Closed-walk bounds for the Γ-matrix Kitaev model on a five-coordinated tetragonal net, K = (2, 3, 3)

Spins 3/2, each with five anticommuting Hermitian matrices Γ that square to 1, sit on an infinite five-coordinated tetragonal net. Its 3D cell has four sites (A1 to A4), and A4(0,0,−1) is A4 shifted by (0,0,−1) cells. Each cell's ten bonds form three symmetry classes:
class 1, K₁ = 2: A1–A2, A1–A4(0,0,−1), A2–A3, A3–A4 (making chains)
class 2, K₂ = 3: A1–A3(0,1,0), A2–A4(−1,0,0) (making dimers)
class 3, K₃ = 3: A1–A1(0,0,1), A2–A2(0,0,1), A3–A3(0,0,1), A4–A4(0,0,1) (making chains)
A site uses a different Γ for each of its bonds in H = Σ K ΓᵢΓⱼ. Bound the ground-state energy per site, e, without assuming a flux sector.

Bounds are rounded outwards (lower ones down, upper ones up), and any percentage after “over” down. Gaps come from the printed bounds.

Kitaev's mapping turns H into free Majorana fermions with conserved bond signs uᵢⱼ = −uⱼᵢ = ±1. For the best signs, e = −⟨|ε|⟩/2, averaged over the eigenvalues ε of Mᵢⱼ = iKuᵢⱼ. Row sums show |ε| ≤ 13. The moments μₙ = ⟨εⁿ⟩ count closed walks, and odd loops cancel against their reverses. Let w₁, w₂, w₃, w₄, w₅, w₆ be the mean product of iu around these loops, from −1 (π flux) to 1:
w₁: A1–A1(0,0,1)–A3(0,1,1)–A3(0,1,0), two squares a cell
w₂: A1–A2–A2(0,0,1)–A1(0,0,1), four squares a cell
w₃: A1–A2–A2(0,0,1)–A1(0,0,1)–A3(0,1,1)–A3(0,1,0), eight hexagons a cell
w₄: A1–A1(0,0,1)–A1(0,0,2)–A3(0,1,2)–A3(0,1,1)–A3(0,1,0), two hexagons a cell
w₅: A1–A1(0,0,1)–A1(0,0,2)–A4(0,0,1)–A4–A4(0,0,−1), four hexagons a cell
w₆: A1–A2–A2(0,0,1)–A1(0,0,1)–A4–A4(0,0,−1), four hexagons a cell
With ΣK² = 35 at A1,
  μ₂ = 35
  μ₄ = 2175 + 324w₁ + 288w₂
  μ₆ = 161255 + 50544w₁ + 49248w₂ + 7776w₃ + 4374w₄ + 3888w₅ + 1728w₆
  μ₈ = 13110787 + 6236352w₁ + 6462144w₂ + 1814400w₃ + 962280w₄ + 881280w₅ + 426240w₆ + 1264392v
where −1 ≤ v ≤ 1 averages the 114 further loops a cell that 8 steps can trace.

Cauchy–Schwarz gives e ≥ −√μ₂/2 ≥ −2.9581. An even polynomial that touches t = |ε| from above at 5 and 7 uses more:
  219275 + 19371t² − 183t⁴ + t⁶ − 120960t = (t − 5)²(t − 7)²(179 + 24t + t²) ≥ 0.
Averaging gives 120960⟨|ε|⟩ ≤ 660490 − 8748w₁ − 3456w₂ + 7776w₃ + 4374w₄ + 3888w₅ + 1728w₆, which is at most 690460, at w₁ = −1, w₂ = −1, w₃ = 1, w₄ = 1, w₅ = 1 and w₆ = 1. So e ≥ −34523/12096 > −2.8541.

For a trial sector, take u = 1 along each bond as listed, but −1 on A2–A2(0,0,1), A4–A4(0,0,1), A1(0,1,0)–A1(0,1,1) and A3(0,1,0)–A3(0,1,1), repeated by (1,1,0), (1,−1,−1) and (0,0,1). Then w₁ = −1, w₂ = −1, w₃ = 1, w₄ = 1, w₅ = 1 and w₆ = 1, and this sector has μ₄ = 1563 and μ₆ = 79229. Hölder's inequality gives e ≤ −√(μ₂³/μ₄)/2 ≤ −2.6187, and polynomials under |ε| of degree 8 and 32 give −2.7687 and −2.8255. An uncertified band sum is −2.8270.

Any even polynomial above |ε| on [0, 13] bounds e from below once every loop is given its worst flux. A linear program picks one of each degree, and Sturm's theorem checks it. The last two columns describe the uncertified optimum, and like the gap they use the loop relations.
degree | loop types | e ≥ | with loop relations | relative gap to −2.8255 | touches at t | w₁, w₂, w₃, w₄
2 | 0 | −2.9581 | −2.9581 | 4.7% | 5.9 | –
4 | 2 | −2.9170 | −2.9170 | 3.2% | 5.7, 13.0 | −1, −1
6 | 6 | −2.8504 | −2.8504 | 0.88% | 4.2, 7.4 | −1, −1, 1, 1
8 | 25 | −2.8504 | −2.8461 | 0.73% | 4.0, 7.3, 13.0 | −1, −1, 1, 1
10 | 146 | −2.8504 | −2.8350 | 0.34% | 3.4, 6.5, 8.6 | −0.99, −0.99, 1, 1
The 4964 loop relations at degree 10 are among the linear inequalities that follow when two loops' signs fix that of a third.

The best lower bound is the table's entry for degree 10 with loop relations, from a separate polynomial that isn't printed. So −2.8350 ≤ e ≤ −2.8255. At degree 10 with the loop relations, w₁ ≥ −0.89 would force e ≥ −2.8253, so over 94% of those squares have π flux; and w₂ ≥ −0.86 would force e ≥ −2.8252, so over 93% of those squares have π flux; and w₃ ≤ 0.86 would force e ≥ −2.8250, so over 93% of those hexagons have zero flux. Only w₁, w₂ and w₃ were tested in this way.